Electrons at fillings 2/9, 4/11 and 4/7 of a Landau level that is 90% n = 1 and 10% n = 0, with Rytova–Keldysh screening

Spin-polarized electrons on the infinite plane are confined to a Landau level that is 90% n = 1 and 10% n = 0, with ν particles per flux quantum. Lengths are in magnetic lengths ℓ, and energies in e²/ℓ. The sheet is polarizable, with screening length 0.4. The pair potential is v(r) = ∫₀^∞ exp(−z) dz/√(r² + 0.16z²), with transform v̂(k) = 2π/(k(1 + 0.4k)). The level's form factor is F = 1 − (9/20)x, with x = k². We bound ε, the least interaction energy per particle less the uniform mean field, in this projected model.

Bounds are rounded outwards: lower ones and their terms down, and upper ones (the trial states' energies) up. Gaps and percentages come from the printed numbers.

The guiding centres Rⱼ have a structure factor s = ⟨|Σⱼ exp(ik·Rⱼ)|²⟩/N ≥ 0, averaged over angles and without the mean density's peak. Write x = k² and [f] = ∫s f exp(−x/2) dx. A particle has on average aₘ = 2ν − 2(−1)ᵐ + [Lₘ] ≥ 0 partners of relative angular momentum m, with Laguerre's Lₘ(x). The statistics make aₘ = 0 for even m. Pairs of holes can't be negative in number either, so aₘ ≥ 8 − 4/ν for odd m. With U = (1 − (9/20)x)² v̂/(4π), ε = ε₀ + [U]/2, where ε₀ = −½∫U exp(−x/2) dx = −0.34625, rounded down. Since s ≥ 0, any W ≤ U has [W] ≤ [U]. A certificate is a W whose moment the constraints bound from below. Interval arithmetic proves each inequality for all x > 0.

Those are the pair constraints. For three-fermion operators O, ⟨O†O + OO†⟩ ≥ 0 gives matrix conditions on the same unknowns. T2 is for a pair with odd m and a hole with angular momentum j about it, up to some m + j. Its diagonal is aₘ/4 + [ψ] ≥ 1, where ψ = 2(i!/(i + l)!) xˡ Lᵢ⁽ˡ⁾(x)² exp(−x/2), i = min(m, j) and l = |m − j|. T1 is for three particles, up to some total angular momentum, and starts with 3a₁ + a₃ ≥ 16 − 16/(3ν).

ν = 2/9.
W = 0.1L₀ + 0.041L₁ + 0.053L₂ + 0.013L₃ = 0.207 − 0.186x + 0.092x²/2 − 0.013x³/6 ≤ U

x | 0.5 | 1 | 1.9 | 4 | 7.7 | 10 | 15
U | 0.3311 | 0.1080 | 0.0049 | 0.0889 | 0.5189 | 0.8552 | 1.674
W | 0.1252 | 0.0648 | 0.0048 | 0.0603 | 0.5130 | 0.7803 | 0.4545

So [W] = 0.198 − 0.414ν + 0.041a₁ + 0.013a₃, and ε ≥ −0.34625 + 0.05300 = −0.29325.

ν = 4/11. Use T2 for m = 1 and j = 2, with ψ = x(2 − x)² exp(−x/2). The optimum with pair constraints alone violates it, with a₁/4 + [ψ] = 0.737.
W = 0.0512L₀ + 0.0157L₁ + 0.0333L₂ + 0.0037L₃ + 0.0184ψ = 0.1039 − 0.0934x + 0.0444x²/2 − 0.0037x³/6 + 0.0184ψ ≤ U

x | 0.5 | 1 | 2.3 | 4 | 6.4 | 11.8 | 15
U | 0.3311 | 0.1080 | 0.0003 | 0.0889 | 0.3472 | 1.139 | 1.674
W | 0.0788 | 0.0432 | 0.0002 | 0.0859 | 0.3467 | 1.137 | 1.642

So [W] ≥ 0.07796 + 0.0184(a₁/4 + [ψ] − 1) + 0.0037(3a₁ + a₃ − 4/3), and ε ≥ −0.34625 + 0.03898 = −0.30727.

ν = 4/7. Use T2 for m = 1 and j = 2, with ψ = x(2 − x)² exp(−x/2). The optimum with pair constraints alone violates it, with a₁/4 + [ψ] = 0.771.
W = 0.0531L₀ + 0.01665L₁ + 0.0341L₂ + 0.0041L₃ + 0.0174ψ = 0.10795 − 0.09715x + 0.0464x²/2 − 0.0041x³/6 + 0.0174ψ ≤ U

x | 0.5 | 1 | 2.3 | 4 | 7.5 | 9.7 | 15
U | 0.3311 | 0.1080 | 0.0003 | 0.0889 | 0.4915 | 0.8094 | 1.674
W | 0.0803 | 0.0439 | 0.0001 | 0.0845 | 0.4889 | 0.8032 | 1.589

So [W] ≥ 0.05426 + 0.0174(a₁/4 + [ψ] − 1) + 0.0041(3a₁ + a₃ − 20/3), and ε ≥ −0.34625 + 0.02713 = −0.31912.

Upper bounds come from Hartree–Fock states. Uniform occupation gives νε₀, and each density wave adds its direct energy less its exchange.

State | ν = 2/9 | ν = 4/11 | ν = 4/7
uniform occupation | −0.0769 | −0.1259 | −0.1978
stripes | −0.2320 (period 5.3) | −0.2639 (period 4.9) | −0.2921 (period 4.8)
triangular Wigner crystal | −0.2637 | −0.2770 | −0.2969 (of holes)
triangular crystal of 2-particle bubbles | −0.2187 | −0.2708 | −0.2975 (of holes)
triangular crystal of 3-particle bubbles | – | −0.2457 | −0.2866 (of holes)

Optimized lower bounds follow, first from the pair constraints up to a given m, and last with one group of them left out.

Constraints | ν = 2/9 | ν = 4/11 | ν = 4/7 | Time
s ≥ 0 alone | −0.3463 | −0.3463 | −0.3463 | –
m ≤ 1 | −0.3463 | −0.3463 | −0.3463 | 0.05 s
m ≤ 3 | −0.2927 | −0.3116 | −0.3237 | 0.05 s
m ≤ 5 | −0.2856 | −0.3114 | −0.3232 | 0.06 s
m ≤ 7 | −0.2851 | −0.3114 | −0.3232 | 0.08 s
m ≤ 11 | −0.2848 | −0.3105 | −0.3225 | 0.08 s
m ≤ 15 | −0.2846 | −0.3102 | −0.3223 | 0.1 s
m ≤ 19 | −0.2845 | −0.3101 | −0.3223 | 0.1 s
pairs and T1 to 15 | −0.2845 | −0.3088 | −0.3175 | 0.2 s
pairs and T2 to 4 | −0.2845 | −0.3073 | −0.3201 | 0.2 s
pairs and T2 to 10 | −0.2836 | −0.3005 | −0.3155 | 0.4 s
pairs and T1 to 15 and T2 to 16 | −0.2811 | −0.2980 | −0.3138 | 1.7 s
m ≤ 19 without the statistics' zeros | −0.2847 | −0.3112 | −0.3236 | –
m ≤ 19 without aₘ ≥ 0 | −0.3028 | −0.3107 | −0.3223 | –
m ≤ 19 without hole pairs | – | – | −0.3223 | –

With gaps relative to the best trial state's gain over uniform occupation:
At ν = 2/9, −0.2811 ≤ ε ≤ −0.2637 (9.3%); T1 and T2 close 16% of the gap that pairs leave.
At ν = 4/11, −0.2980 ≤ ε ≤ −0.2770 (14%); T1 and T2 close 37% of the gap that pairs leave.
At ν = 4/7, −0.3138 ≤ ε ≤ −0.2975 (16%); T1 and T2 close 34% of the gap that pairs leave.

The first amplitudes at the relaxations' optima are uncertified, and 0 means under 0.0005.

m | 1 | 3 | 5 | 7
pseudopotential Vₘ | 0.412 | 0.299 | 0.228 | 0.191
ν = 2/9: aₘ with pair constraints | 0 | 0 | 0 | 3.39
with T1 and T2 | 0 | 0 | 1.15 | 0.90
in the best trial state | 0.03 | 0.31 | 1.03 | 1.64
ν = 4/11: aₘ with pair constraints | 0.36 | 0 | 5.11 | 1.48
with T1 and T2 | 0.30 | 1.26 | 2.58 | 1.46
in the best trial state | 0.41 | 1.70 | 2.13 | 1.38
ν = 4/7: aₘ with pair constraints | 1.66 | 1.00 | 4.89 | 2.25
with T1 and T2 | 1.51 | 2.16 | 3.01 | 2.23
in the best trial state | 1.91 | 1.82 | 2.41 | 2.66